Glauber dynamics of the Ising model with mixed couplings on the ruby lattice 3.4.6.4

Every site of the ruby lattice 3.4.6.4 (each site has 2 hexagon bonds and 2 triangle bonds) has a spin + or −. A configuration's weight has a factor 5/4 per hexagon bond with equal spins and 2/5 per triangle bond with equal spins. At rate 1 each site is redrawn given the rest. Bound the generator's least nonzero decay rate Δ, for all large periodic systems whose sides are multiples of 6 cells.

All bounds and ranges are rounded outwards (lower limits down, upper ones up). The percentage width comes from the printed bounds.

Dobrushin's bound. A one-site difference between two coupled copies heals at rate 1. It spreads to a neighbour no faster than its influence, the total variation by which it changes that neighbour's law. So Δ ≥ 1 − Σ influence. Throughout, outside neighbours are treated as independent, even if shared or adjacent, which only adds cases. A site's law, as one neighbour (the partner) changes, with one row for each value of its odds:
other neighbours | odds +:− without the partner | P(+) if the partner is +, − | influence (decimals rounded up)
hexagon bond:
hexagon +, triangle ++ | 1:5 | 1/5, 4/29 | 9/145
hexagon +, triangle +− | 5:4 | 25/41, 1/2 | 9/82
hexagon +, triangle −− | 125:16 | 625/689, 25/29 | 900/19981
hexagon −, triangle ++ | 16:125 | 4/29, 64/689 | 900/19981
hexagon −, triangle +− | 4:5 | 1/2, 16/41 | 9/82
hexagon −, triangle −− | 5:1 | 25/29, 4/5 | 9/145
triangle bond:
hexagon ++, triangle + | 5:8 | 1/5, 25/41 | 84/205
hexagon ++, triangle − | 125:32 | 25/41, 625/689 | 0.2974
hexagon +−, triangle + | 2:5 | 4/29, 1/2 | 21/58
hexagon +−, triangle − | 5:2 | 1/2, 25/29 | 21/58
hexagon −−, triangle + | 32:125 | 64/689, 16/41 | 0.2974
hexagon −−, triangle − | 8:5 | 16/41, 4/5 | 84/205
Here 1 − (2·9/82 + 2·84/205) is −8/205, so it fails.

Pairs. Minus the generator is a sum H of projectors hₓ = 1 − (conditional average over site x), which commute unless adjacent, so H² ≥ H + Σ{h,h′} over bonds. Also {h,h′} ≥ −c(h + h′), with c the two sites' maximal correlation given the rest. The largest distinct values:
bond | their odds without each other | joint weights | c²
hexagon | 5:4, 5:4 | [[25,16], [16,16]] | 144²/(41·32·41·32) = 81/6724
triangle | 5:8, 5:8 | [[25,100], [100,64]] | 8400²/(125·164·125·164) = 7056/42025
So the largest c on each bond equals the largest influence, and this gains nothing on Dobrushin.

The coefficient of h may depend on the other sites, which h leaves alone. An exact check shows {h,h′} + ah + a′h′ ≥ 0 with these a, listed by the site's odds without its partner, for partner +, −:
hexagon bond: 1:5 → 0.062, 0.068; 5:4 → 0.11, 0.111; 125:16 → 0.045, 0.046; 16:125 → 0.046, 0.045; 4:5 → 0.111, 0.11; 5:1 → 0.068, 0.062
triangle bond: 5:8 → 0.4, 0.424; 125:32 → 0.28, 0.416; 32:125 → 0.416, 0.28; 8:5 → 0.424, 0.4; 2:5 → 0.405, 0.351; 5:2 → 0.351, 0.405
Over its bonds, a site's a add up, for example, to 2·0.062 + 2·0.4 = 0.924 amid hexagon ++, triangle ++; 2·0.11 + 0.424 + 0.28 = 0.924 amid hexagon ++, triangle +−; 0.068 + 0.046 + 2·0.405 = 0.924 amid hexagon +−, triangle ++; 0.111 + 0.111 + 0.351 + 0.351 = 0.924 amid hexagon +−, triangle +−; 0.046 + 0.068 + 2·0.405 = 0.924 amid hexagon +−, triangle −−; 2·0.11 + 0.28 + 0.424 = 0.924 amid hexagon −−, triangle +−; 2·0.062 + 2·0.4 = 0.924 amid hexagon −−, triangle −−. The largest possible sum is 0.924, so Δ ≥ 0.076.

Clusters. A semidefinite program shares the products in H² among the bonds and the connected sets of k sites, so that each set's Σb{h,h′} + Σah is ≥ 0 for every boundary. Then Δ ≥ 1 − Σa, summed over the sets that contain a site.
k | shapes | boundary cases | Δ ≥ (each a constant) | Δ ≥ (each a depends on the neighbours) | unknowns in the latter | seconds
2 | 2 | 42 | fails (≈ −0.039) | 0.0786 | 24 | 0.03
3 | 3 | 259 | 0.423 | 0.444 | 100 | 0.3
4 | 7 | 1645 | 0.440 | 0.454 | 273 | 16
Without the positive products of non-neighbours, k = 4 gives 0.447.

Upper bound. Δ ≤ ⟨H²⟩/⟨H⟩ for any test function. Take Σεₓuₓ, with u = 1, −1 on +, − and ε having phases in multiples of π/3 whose differences have mean cosine 1 on hexagon bonds and −1/2 on triangle bonds (averaging over the pattern's symmetric images gives every such bond that mean). With dₓ = hₓuₓ, the ratio is 1 + 2Σ_bonds Re(ε*ε′)⟨dd′⟩/Σ_sites |ε|²⟨d²⟩. Each average lies between its extremes over all boundary conditions of a surrounding patch:
patch | ⟨d²⟩ | ⟨dd′⟩ hexagon | ⟨dd′⟩ triangle | Δ ≤
8 sites (0.01 s) | 0.771 to 0.795 | −0.0718 to −0.067 | 0.27 to 0.286 | 0.492
10 sites (0.01 s) | 0.78 to 0.793 | −0.0708 to −0.0675 | 0.275 to 0.28 | 0.483
14 sites (0.02 s) | 0.786 to 0.791 | −0.0706 to −0.0694 | 0.2781 to 0.2789 | 0.473
20 sites (0.5 s) | 0.788 to 0.7889 | −0.0704 to −0.0699 | 0.2783 to 0.2788 | 0.471
Per cell, the last is 1 + (−12·0.0699 − 6·0.2783)/(6·0.7889). So 0.454 ≤ Δ ≤ 0.471, a width of 3.6% of the upper bound.